Laser alignment of 3-thietanone at 50 GW/cm²

Treat 3-thietanone (SMILES O=C1CSC1) as a rigid rotor with polarizabilities 10.24, 8.88 and 6.66 Å³ along its principal axes of inertia a, b and c (B3LYP/def2-SVPD), in a linearly polarized, nonresonant laser. With no angular momentum about the polarization, a state is a function of the polarization's direction n = (x, y, z) in that frame. In GHz, with L = −i n×∇ on the unit sphere, rounded rotational constants, a coupling of 0.3163 per Å³·GW/cm² and an isotropic shift dropped,

H = 10.2 L_x² + 3.22 L_y² + 2.53 L_z² − 56.6x² − 35.1y².

Ignoring nuclear spin, bound the ground level E, the distance δ to the lowest level that is odd under n → −n, and the alignment ⟨x²⟩. All claims are about this model, not about experiment.

Bounds, including derived ones, are rounded outwards (lower ones down, upper ones up). Percentages come from the printed numbers.

Write X = x², Y = y² and Z = z², so that X + Y + Z = 1. Since ‖(iL_x − w·yz)ψ‖² ≥ 0, L_x² ≥ w(Z − Y) − w²YZ for any real w, and cyclically for the other axes. The choices w = (−0.8, 3.36, −2.57) give

10.2 L_x² ≥ −8.16(Z − Y) − 6.528YZ,
3.22 L_y² ≥ 10.8192(X − Z) − 36.352512ZX,
2.53 L_z² ≥ −6.5021(Y − X) − 16.710397XY,

so H ≥ U ≈ −39.279X − 33.442Y − 18.979Z − 6.528YZ − 36.353ZX − 16.71XY. A quadratic on a triangle is lowest at a corner, or at a stationary point of an edge or of the inside. The corners give −39.279, −33.442 and −18.979, and the stationary points −41.051 at (0.779, 0, 0.221), −41.048 at (0.675, 0.325, 0) and −41.100 at (0.72, 0.165, 0.115). Hence E ≥ −41.11, where the potential alone gives −56.6.

The table shows what each square is worth, with the other w's optimized again. If the w's add to zero, U is the local energy of the exponential of a quadratic form, as in Barta's method. Slack is the distance to the best upper bound below, −39.102722363, relative to the zero-point energy 17.5.

choice | bound | slack
all three free | −41.11 | 11%
sum zero: (−0.8, 3.4, −2.6) | −41.11 | 11%
without 10.2 L_x² | −41.77 | 15%
without 3.22 L_y² | −46.91 | 45%
without 2.53 L_z² | −44.37 | 30%

Here the third free parameter gains almost nothing over Barta's form.

From above, |x|² has ⟨x²⟩ = 5/7 and energy 5.75·4/3 − 56.6·5/7 − 35.1/7, so E ≤ −37.77, too high by 7.6% of the zero-point energy. To converge, keep the spherical harmonics of one parity up to degree J (Ritz's upper bound), and among the rest replace the potential by −56.6. That lowers H and leaves only degree J + 2 coupled, while higher degrees lie above 2.53(J + 4)(J + 5) − 56.6.

J (even, odd) | E | odd level | δ | time
0, 1 | [−48, −30] | [−41.2, −35.2] | [−12, 13] | 9 ms
2, 3 | [−39.40, −38.53] | [−38.49, −38.35] | [0.0, 1.1] | 10 ms
4, 5 | [−39.105, −39.093] | [−38.45629, −38.45534] | [0.636, 0.650] | 10 ms
6, 7 | [−39.102728, −39.102681] | [−38.4561565, −38.4561539] | [0.646524, 0.646575] | 20 ms
8, 9 | [−39.102722447, −39.102722363] | [−38.456156279, −38.456156274] | [0.646566, 0.646567] | 30 ms

This passes the three squares at J = 2. Without the laser δ would be 5.75, so it is now 0.11 of that. E is concave in the coefficient 56.6 of −x², with slope −⟨x²⟩. It is at least −38.6881 at 56 and −39.5195 at 57.2, and at most −39.1027 midway. So (−38.6881 + 39.1027)/0.6 ≤ ⟨x²⟩ ≤ (−39.1027 + 39.5195)/0.6, and the a axis of 3-thietanone has 0.6910 ≤ ⟨x²⟩ ≤ 0.6947. The last Ritz state has means (0.693, 0.172, 0.135) for (X, Y, Z), uncertified.

Gaps and ratios use the printed bounds unless stated. Intermediate decimals and uncertified values are each rounded from full precision.